One electron in C₂H₃¹⁴⁺, with neighbouring nuclei 0.8 bohr apart

Nuclei of charges 6, 6, 1, 1 and 1 are fixed at the two apices and then the waist of a triangular bipyramid with all edges 0.8 bohr. In atomic units and in the continuum, an electron has h = −∇²/2 − Σ Zₖ/rₖ. Bound its lowest level E.

Final and intermediate bounds are rounded outwards (lower ones down, upper ones up), with their coefficients rounded in the safe direction and distances between nuclei down. Gaps come from the printed bounds.

1. The united atom. With kinetic shares 2/5, 2/5, 1/15, 1/15, 1/15, h is an average of atoms of charge 15, so E ≥ −15²/2 = −112.5.

2. One function on each nucleus. With K = (κ² − ∇²)/2, each 1/rₖ is K/κ on e^(−κrₖ) and at most K/(2κ) on its K-orthogonal complement (Coulomb Sturmians). In K's inner product their normalized overlap is S = (1 + κd)e^(−κd) at distance d. So h's nth level is at least −κ²/2 if Σ Zₖ + λₙ ≤ 2κ, where λₙ is the nth largest eigenvalue of SₖₗZₗ.
At κ = 10.6, S is at most 0.0020 (d = 0.8) and 0.0001 (d = 0.8√(8/3)), and λ₁ is at most the largest row sum with the weights 1, 1, 0.01, 0.01, 0.01:
nuclei 1 and 2: 6 + 0.03·0.0020 + 6·0.0001 ≤ 6.001
nuclei 3, 4 and 5: 1 + (12.02·0.0020)/0.01 = 3.404
As 15 + 6.001 ≤ 2·10.6, E ≥ −10.6²/2 = −56.18.

3. A ball around each nucleus. For any vector field F, −∇² ≥ div F − F². Take F outward, of size Z(1 − x²) with x = r/a, in disjoint balls of radius a, and zero outside. In a ball that leaves the potential −W, with W ≤ Z²(1 − x²)²/2 + 2Zx/a + Σ Zₖ/(dₖ − ax), summed over the other nuclei at distances dₖ. That sum is convex, so it lies below its chord. The resulting quartic is convex for x ≥ 0.6, and below that x² − x⁴/2 ≥ 0.82x². Outside the balls the attraction is harmonic, so it peaks on a surface, where it's below W. Hence E ≥ −max W.
Nuclei 1 and 2, a = 0.52: the chord runs from 3/0.8 + 6/1.306 ≤ 8.345 to 3/0.28 + 6/0.786 ≤ 18.35, so
W ≤ 26.345 + 33.09x − 36x² + 18x⁴ ≤ max(26.345 + 33.09²/(4·29.52), 41.435) ≤ 41.44.
Nuclei 3, 4 and 5, a = 0.28: the chord runs from 14/0.8 = 17.5 to 14/0.52 ≤ 26.93, so
W ≤ 18 + 16.58x − x² + x⁴/2 ≤ max(18 + 0.6·16.58 − 0.36·0.82, 34.08) = 34.08.
So E ≥ −41.44.

4. A trial state. Put e^(−s) at nucleus 1, with s = 6r. Its kinetic energy is (1/2)·6², and its potential is 6·v(s), with v = 1/s − (1/s + 1)e^(−2s).
Charge 6 at the centre: v = 1.
Charge 3 at distance 0.8: s = 4.8 and v ≥ 0.20825.
Charge 6 at distance 0.8√(8/3): s ≤ 7.8384 and v ≥ 0.12757.
So E ≤ (1/2)·6² − 6·(6 + 3·0.20825 + 6·0.12757) ≤ −26.34.

Result: −41.44 ≤ E ≤ −26.34. Relative to the trial state's total binding, 26.34, the gaps are 327% (united atom), 113% (Sturmians) and 57.3% (balls). The nuclei repel by 39/0.8 + 36/(0.8√(8/3)) ≥ 76.30, so the total is at least 34.86, above the −18 of separated nuclei.

Second case. Nuclei of charges 6, 6, 1, 1 and 1 are fixed at the two apices and then the waist of a triangular bipyramid with all edges 1.65 bohr.

1. The united atom. As in the last case.

2. A ball around each nucleus.
Nuclei 1 and 2, a = 1.0725: the chord runs from 3/1.65 + 6/2.694 ≤ 4.046 to 3/0.5775 + 6/1.6215 ≤ 8.896, so
W ≤ 22.046 + 16.04x − 36x² + 18x⁴ ≤ max(22.046 + 16.04²/(4·29.52), 20.086) ≤ 24.23.
Nuclei 3, 4 and 5, a = 0.5775: the chord runs from 14/1.65 ≤ 8.485 to 14/1.0725 ≤ 13.06, so
W ≤ 8.985 + 8.039x − x² + x⁴/2 ≤ max(8.985 + 0.6·8.039 − 0.36·0.82, 16.524) ≤ 16.53.
So E ≥ −24.23.

3. A trial state. Put e^(−s) at nucleus 1, with s = 6r. Its kinetic energy is (1/2)·6², and its potential is 6·v(s), with v = 1/s − (1/s + 1)e^(−2s).
Charge 6 at the centre: v = 1.
Charge 3 at distance 1.65: s = 9.9 and v ≥ 0.10101.
Charge 6 at distance 1.65√(8/3): s ≤ 16.167 and v ≥ 0.061854.
So E ≤ (1/2)·6² − 6·(6 + 3·0.10101 + 6·0.061854) ≤ −22.04.

Result: −24.23 ≤ E ≤ −22.04. Relative to the trial state's total binding, 22.04, the gaps are 410% (united atom) and 9.9% (balls). The nuclei repel by 39/1.65 + 36/(1.65√(8/3)) ≥ 36.99, so the total is at least 12.76, above the −18 of separated nuclei.

Third case. Nuclei of charges 6, 6, 1, 1 and 1 are fixed at the two apices and then the waist of a triangular bipyramid with all edges 2 bohr.

1. The united atom. As in the last case.

2. A ball around each nucleus.
Nuclei 1 and 2, a = 1.3: the chord runs from 3/2 + 6/3.265 ≤ 3.338 to 3/0.7 + 6/1.965 ≤ 7.340, so
W ≤ 21.338 + 13.24x − 36x² + 18x⁴ ≤ max(21.338 + 13.24²/(4·29.52), 16.578) ≤ 22.83.
Nuclei 3, 4 and 5, a = 0.7: the chord runs from 14/2 = 7 to 14/1.3 ≤ 10.77, so
W ≤ 7.5 + 6.628x − x² + x⁴/2 ≤ max(7.5 + 0.6·6.628 − 0.36·0.82, 13.628) ≤ 13.63.
So E ≥ −22.83.

3. A trial state. Put e^(−s) at nucleus 1, with s = 6r. Its kinetic energy is (1/2)·6², and its potential is 6·v(s), with v = 1/s − (1/s + 1)e^(−2s).
Charge 6 at the centre: v = 1.
Charge 3 at distance 2: s = 12 and v ≥ 0.083333.
Charge 6 at distance 2√(8/3): s ≤ 19.596 and v ≥ 0.051030.
So E ≤ (1/2)·6² − 6·(6 + 3·0.083333 + 6·0.051030) ≤ −21.33.

Result: −22.83 ≤ E ≤ −21.33. Relative to the trial state's total binding, 21.33, the gaps are 427% (united atom) and 7.0% (balls). The nuclei repel by 39/2 + 36/(2√(8/3)) ≥ 30.52, so the total is at least 7.69, above the −18 of separated nuclei.